25 free fermions in a floor plan of ten rectangles

· A B C D
· E F G ·
H I J · ·

The lettered columns are 2, 1, 1, 3 and 3 wide, and the rows, from the top, 2, 2 and 1 high. Spinless fermions fill the lowest 25 levels λₙ of the continuum −∇² in their union, which has hard walls. Bound each level and the total energy. How evenly do they spread?

Bounds are rounded outwards (lower ones down, upper ones up). Gaps and percentages come from the printed bounds.

With area 30, the Li–Yau bound on the sum is 2π×25²/30 ≥ 130.8. Cutting the region into rectangles, and freeing each side that isn't entirely wall, lowers every level. A rectangle's levels are π² times the sum of (half-waves/length)² along x and y:

piece | size | hard on | levels/π²
ABCEFG | 5×4 | left, top | (1/10)² + (1/8)² = 41/1600; (3/10)² + (1/8)² = 169/1600; (1/10)² + (3/8)² = 241/1600; (3/10)² + (3/8)² = 369/1600; (1/2)² + (1/8)² = 17/64; (1/2)² + (3/8)² = 25/64; (1/10)² + (5/8)² = 641/1600; (3/10)² + (5/8)² = 769/1600; (7/10)² + (1/8)² = 809/1600; (7/10)² + (3/8)² = 1009/1600; (1/2)² + (5/8)² = 41/64; (1/10)² + (7/8)² = 1241/1600; (9/10)² + (1/8)² = 1321/1600; (3/10)² + (7/8)² = 1369/1600; (7/10)² + (5/8)² = 1409/1600; (9/10)² + (3/8)² = 1521/1600; (1/2)² + (7/8)² = 65/64; (9/10)² + (5/8)² = 1921/1600; too high: (11/10)² + (1/8)² = 1961/1600
D | 3×2 | right, bottom, top | (1/6)² + (1/2)² = 5/18; (1/2)² + (1/2)² = 1/2; (5/6)² + (1/2)² = 17/18; (1/6)² + 1 = 37/36; too high: (1/2)² + 1 = 5/4
H | 2×1 | left, bottom, top | (1/4)² + 1 = 17/16; too high: (3/4)² + 1 = 25/16
IJ | 2×1 | right, bottom | (1/4)² + (1/2)² = 5/16; (3/4)² + (1/2)² = 13/16; too high: (5/4)² + (1/2)² = 29/16

Hard partitions raise every level:

piece | size | levels/π²
ABCEFG | 5×4 | (1/5)² + (1/4)² = 41/400; (2/5)² + (1/4)² = 89/400; (1/5)² + (1/2)² = 29/100; (2/5)² + (1/2)² = 41/100; (3/5)² + (1/4)² = 169/400; (1/5)² + (3/4)² = 241/400; (3/5)² + (1/2)² = 61/100; (4/5)² + (1/4)² = 281/400; (2/5)² + (3/4)² = 289/400; (4/5)² + (1/2)² = 89/100; (3/5)² + (3/4)² = 369/400; (1/5)² + 1 = 26/25; 1 + (1/4)² = 17/16; (2/5)² + 1 = 29/25; (4/5)² + (3/4)² = 481/400; 1 + (1/2)² = 5/4; (3/5)² + 1 = 34/25; (6/5)² + (1/4)² = 601/400; too high: 1 + (3/4)² = 25/16
D | 3×2 | (1/3)² + (1/2)² = 13/36; (2/3)² + (1/2)² = 25/36; (1/3)² + 1 = 10/9; 1 + (1/2)² = 5/4; (2/3)² + 1 = 13/9; too high: 1 + 1 = 2
HIJ | 4×1 | (1/4)² + 1 = 17/16; (1/2)² + 1 = 5/4; too high: (3/4)² + 1 = 25/16

Crouzeix–Raviart levels μₙ on triangles of diameter at most h give 1/λₙ ≤ 1/μₙ + (0.1893h)² (Liu). This proves λ₂₇ ≥ 14.6, which lets the Lehmann–Goerisch method turn 26 piecewise polynomial Ritz functions into lower bounds. Level by level, there are four lower bounds and two upper ones:

n | ≥ cut | ≥ enclosing 10×5 box | ≥ Liu | ≥ Lehmann | ≤ Ritz | ≤ partitioned
1 | 0.25 | 0.49 | 0.95 | 0.95479 | 0.95480 | 1.02
2 | 1.04 | 0.78 | 1.94 | 1.94833 | 1.94834 | 2.20
3 | 1.48 | 1.28 | 2.66 | 2.67677 | 2.67679 | 2.87
4 | 2.27 | 1.67 | 2.88 | 2.89265 | 2.89267 | 3.57
5 | 2.62 | 1.97 | 3.57 | 3.58851 | 3.58852 | 4.05
6 | 2.74 | 1.97 | 4.02 | 4.04355 | 4.04356 | 4.17
7 | 3.08 | 2.46 | 4.61 | 4.64010 | 4.64012 | 5.95
8 | 3.85 | 2.86 | 5.25 | 5.29114 | 5.29115 | 6.03
9 | 3.95 | 3.15 | 6.03 | 6.07948 | 6.07950 | 6.86
10 | 4.74 | 3.65 | 6.31 | 6.36288 | 6.36289 | 6.94
11 | 4.93 | 3.94 | 6.76 | 6.81643 | 6.81645 | 7.14
12 | 4.99 | 3.94 | 7.32 | 7.38677 | 7.38680 | 8.79
13 | 6.22 | 4.04 | 8.18 | 8.25339 | 8.25342 | 9.11
14 | 6.32 | 4.44 | 8.86 | 8.95838 | 8.95843 | 10.27
15 | 7.65 | 5.13 | 9.35 | 9.46468 | 9.46474 | 10.49
16 | 8.01 | 5.13 | 9.59 | 9.72721 | 9.72734 | 10.49
17 | 8.14 | 5.23 | 10.08 | 10.18895 | 10.18903 | 10.97
18 | 8.44 | 6.02 | 10.62 | 10.74241 | 10.74251 | 11.45
19 | 8.69 | 6.41 | 10.76 | 10.88415 | 10.88423 | 11.87
20 | 9.32 | 6.41 | 11.27 | 11.40657 | 11.40671 | 12.34
21 | 9.38 | 6.71 | 11.51 | 11.64613 | 11.64648 | 12.34
22 | 10.02 | 6.71 | 11.95 | 12.09497 | 12.09509 | 12.34
23 | 10.14 | 7.10 | 12.39 | 12.55107 | 12.55128 | 13.43
24 | 10.48 | 7.20 | 12.82 | 12.99719 | 12.99788 | 14.26
25 | 11.84 | 7.89 | 13.35 | 13.53369 | 13.53439 | 14.83

Below, bracketing sums the cut and partitioned columns, and the finer Liu row and the last row sum theirs. The other rows are separate runs. Rows with a polynomial degree use Lehmann–Goerisch and Ritz, on meshes that are plain or graded towards the re-entrant corners. Liu's totals are compared with the last upper bound.

method | size | total ≥ | total ≤ | gap/upper | time
bracketing | 4 and 3 pieces | 150 | 214 | 30% | –
Liu, h = 0.56 | 626 edges | 168.7 | – | 14% | 80 ms
Liu, h = 0.14 | 10424 edges | 193.0 | – | 1.1% | 1.7 s
degree 2 | 187 functions | no bound, as Ritz value 26 is 15.11 | 203.4 | – | 10 ms
degree 3 | 445 functions | 191.4 | 195.8 | 2.2% | 40 ms
degree 3, graded | 751 functions | 192.6 | 195.6 | 1.5% | 60 ms
degree 5, graded | 3031 functions | 195.1301 | 195.1332 | 0.0016% | 0.2 s

A uniform gas would have 0.833 particles per unit area. The trial determinant has these densities, uncertified and rounded one by one:

   · 0.70 0.93 0.94 0.77
   · 0.82 1.06 0.86    ·
0.54 0.84 0.64    ·    ·